An infinite checkered ladder of BaS, with a cell of 11.2 bohr and model ions

The chain runs along x with period a = 11.2 bohr, and each cell holds Ba at (0, 2.8, 0), (1/2, −2.8, 0) and S at (0, −2.8, 0), (1/2, 2.8, 0), given as (x/a, y, z) with y and z in bohr. The atoms are clamped model ions, with Z = 2, r_c = 2.25 for Ba, and Z = 6, r_c = 0.8 for S. They repel as point charges, and attract an electron by −Z[erf(2r/r_c + 2) + erf(2r/r_c − 2)]/2r. Electrons, N = 16 per cell, move in all of three-dimensional space with kinetic energy p²/2 and repulsion 1/r (atomic units). Bound the ground-state energy per cell, e, in the limit of long periodic supercells. Then do the same for a second geometry (alternating linear chain), with N = 8. That chain runs along x with period a = 10.7 bohr, and each cell holds Ba at (0, 0, 0) and S at (1/2, 0, 0), given as (x/a, y, z) with y and z in bohr.

Bounds are rounded outwards (lower ones down, upper ones up). Gaps, percentages and bounds on energy differences come from the printed numbers.

From below. Replace the repulsion by erf(r/s)/r with s = 2.2, which is smaller and has a positive Fourier transform. Its energy then lies above its tangent at any reference charge (Onsager). Neutralize each ion by Gaussian clouds ∝ exp(−r²/w²), with the charges Ba 2 (w = 3.5); S 6 (w = 1.2). The electrons become independent, and a cloud of charge q adds q erf(r/√(w² + s²))/r to its ion's potential, which makes it short-ranged:

r | 0.7 | 1 | 3 | 4 | 6
Ba | 0.47 | 0.42 | −0.088 | −0.079 | −0.013
S | −0.47 | −2.0 | −0.18 | −0.036 | −0.00071

The constants per cell are −N/(s√π) = −4.103 for the electrons' self-energy, −15.453 for the clouds', and 0.888 from the leftover repulsions Σqq′ erfc(d/√(w² + w′² + s²))/d between sites at distance d. They come from these pairs, at unrounded d:

pair | d | number per cell | energy
Ba–S | 5.600 | 6 | 0.846
Ba–Ba | 7.920 | 2 | 0.039
Ba–Ba | 11.20 | 2 | 0.002
others | – | – | 0.0007

Neumann walls can only lower the levels, so cut space at a centred tube of cross-section 16 × 10. Outside it the potential exceeds −0.082, so nothing there lies below the Fermi level, −0.321. Each screened ion's potential is negative from the walls on, so adding its mirror images lowers the potential inside and makes it periodic. Those bands are certified with 4586 cosine and plane waves, where a Schur complement for the others costs 0.040, and on 15 k-points, where concavity in k costs 0.0028. With both allowances they sum to at least −7.452, and the occupied ones, with all but the farthest waves' part of that complement, are:

band | parity | near k = 0 | sampled range | electrons | energy
1 | even in z | −0.861 | −0.861 to −0.860 | 2 | −1.720
2 | even in z | −0.859 | −0.860 to −0.859 | 2 | −1.719
3 | even in z | −0.350 | −0.350 to −0.348 | 2 | −0.699
4 | even in z | −0.340 | −0.348 to −0.340 | 2 | −0.688
5 | even in z | −0.338 | −0.338 to −0.330 | 2 | −0.668
6 | even in z | −0.328 | −0.330 to −0.328 | 2 | −0.657
7 | odd in z | −0.326 | −0.326 to −0.323 | 2 | −0.650
8 | odd in z | −0.321 | −0.323 to −0.321 | 2 | −0.644
The energies total −7.445. Concavity, the farthest waves and rounding take off another 0.007.

From above. Take Bloch orbitals that vanish on the walls (3957 waves, periodic parts frozen around each of 5 k-points). Confining the electric field to the tube can only raise its energy (Thomson), which bounds the electrostatics by an Ewald sum over mirror images, whose cores only repel. The freezing damps exchange at separation r by no more than a factor 1 − (r/30)², and what lies beyond is negative and dropped.

trial state | kinetic | ions and Hartree ≤ | exchange ≤ | e ≤ | time
unpolarized | 7.449 | −23.081 | −4.665 | −20.29 | 10 s

The lower bound depends on the clouds as follows, each with its own s. The sums list the three constants in the order above, and gaps are relative to the trial state's exchange energy.

clouds | s | constants + bands | e ≥ | gap to −20.29, over 4.665 | time
points (w = 0) | 2.3 | −3.925 − 19.624 + 0.007 − 4.143 | −27.69 | 159% | 18 s
Ba 2 (w = 3.5); S 6 (w = 1.2) | 2.2 | −4.103 − 15.453 + 0.888 − 7.452 | −26.12 | 125% | 18 s

At fixed clouds, s trades two losses, measured here in the best trial state: the dropped repulsion erfc(r/s)/r, mirror images included, and the energy of the density's fluctuations about its mean.

s | dropped repulsion | fluctuations | constants + bands | e ≥
0.99 | 0.826 | 5.09 | −9.118 − 21.570 + 0.525 − 0.844 | −31.01
1.5 | 1.85 | 2.50 | −6.018 − 18.808 + 0.640 − 2.090 | −26.28
2.2 | 3.65 | 1.19 | −4.103 − 15.453 + 0.888 − 7.452 | −26.12
2.8 | 5.28 | 0.719 | −3.224 − 13.200 + 1.189 − 12.844 | −28.08
3.3 | 6.62 | 0.501 | −2.735 − 11.706 + 1.507 − 16.832 | −29.77

The walls can also be moved in. The spreads are the electrons' uncertified rms y and z.

tube | potential outside ≥ | e ≥ (Neumann) | spread | e ≤ (Dirichlet) | spread
12 × 6 | – | no certificate | – | −18.98 | 2.94, 1.11
14 × 8 | −0.25 | −26.23 | 3.01, 1.21 | −20.04 | 3.05, 1.29
16 × 10 | −0.082 | −26.12 | 2.99, 1.18 | −20.29 | 3.11, 1.40

So −26.12 ≤ e ≤ −20.29, a gap of 0.364 per electron. Per cell it is 125% of the trial exchange energy and 29% of the upper bound's size. At s = 2.2 the two losses make up 62.6% and 20.4% of the gap, and the band sum's allowances 0.7%, which leaves 16.3% for the rest.

The second chain. With s = 2.2 and the clouds Ba 2 (w = 3.6); S 6 (w = 1.2), the pair terms include 0.379 from 2 Ba–S at 5.350 and 0.002 from 1 Ba–Ba at 10.70. In a tube of 10 × 10, the floor outside is −0.044 and the bands fill to −0.315:

band | parity | near k = 0 | sampled range | electrons | energy
1 | even in y, even in z | −0.850 | about −0.850 | 2 | −1.700
2 | even in y, even in z | −0.336 | −0.337 to −0.336 | 2 | −0.672
3 | even in y, odd in z | −0.315 | about −0.315 | 2 | −0.630
4 | odd in y, even in z | −0.315 | about −0.315 | 2 | −0.630
The energies total −3.632. Concavity, the farthest waves and rounding take off another 0.002.

trial state | kinetic | ions and Hartree ≤ | exchange ≤ | e ≤ | time
unpolarized | 3.724 | −11.504 | −2.326 | −10.10 | 8 s

clouds | s | constants + bands | e ≥ | gap to −10.10, over 2.326 | time
points (w = 0) | 2.3 | −1.962 − 9.812 + 0.005 − 2.068 | −13.84 | 161% | 6 s
Ba 2 (w = 3.6); S 6 (w = 1.2) | 2.2 | −2.052 − 7.717 + 0.381 − 3.634 | −13.03 | 126% | 6 s

s | dropped repulsion | fluctuations | constants + bands | e ≥
0.99 | 0.408 | 2.55 | −4.559 − 10.773 + 0.242 − 0.313 | −15.41
1.5 | 0.915 | 1.25 | −3.009 − 9.393 + 0.287 − 0.895 | −13.01
2.2 | 1.79 | 0.596 | −2.052 − 7.717 + 0.381 − 3.634 | −13.03
2.8 | 2.58 | 0.359 | −1.612 − 6.592 + 0.491 − 6.274 | −13.99
3.3 | 3.20 | 0.249 | −1.368 − 5.845 + 0.599 − 8.193 | −14.81

tube | potential outside ≥ | e ≥ (Neumann) | spread | e ≤ (Dirichlet) | spread
6 × 6 | – | no certificate | – | −9.09 | 1.11, 1.11
8 × 8 | −0.13 | −13.11 | 1.22, 1.22 | −9.91 | 1.30, 1.30
10 × 10 | −0.044 | −13.03 | 1.18, 1.18 | −10.10 | 1.41, 1.41

So −13.01 ≤ e ≤ −10.10, a gap of 0.364 per electron. Per formula unit (2 in the first cell and 1 in the second), the second energy minus the first lies between −2.87 and 2.96, though the upper bounds alone differ by 0.05.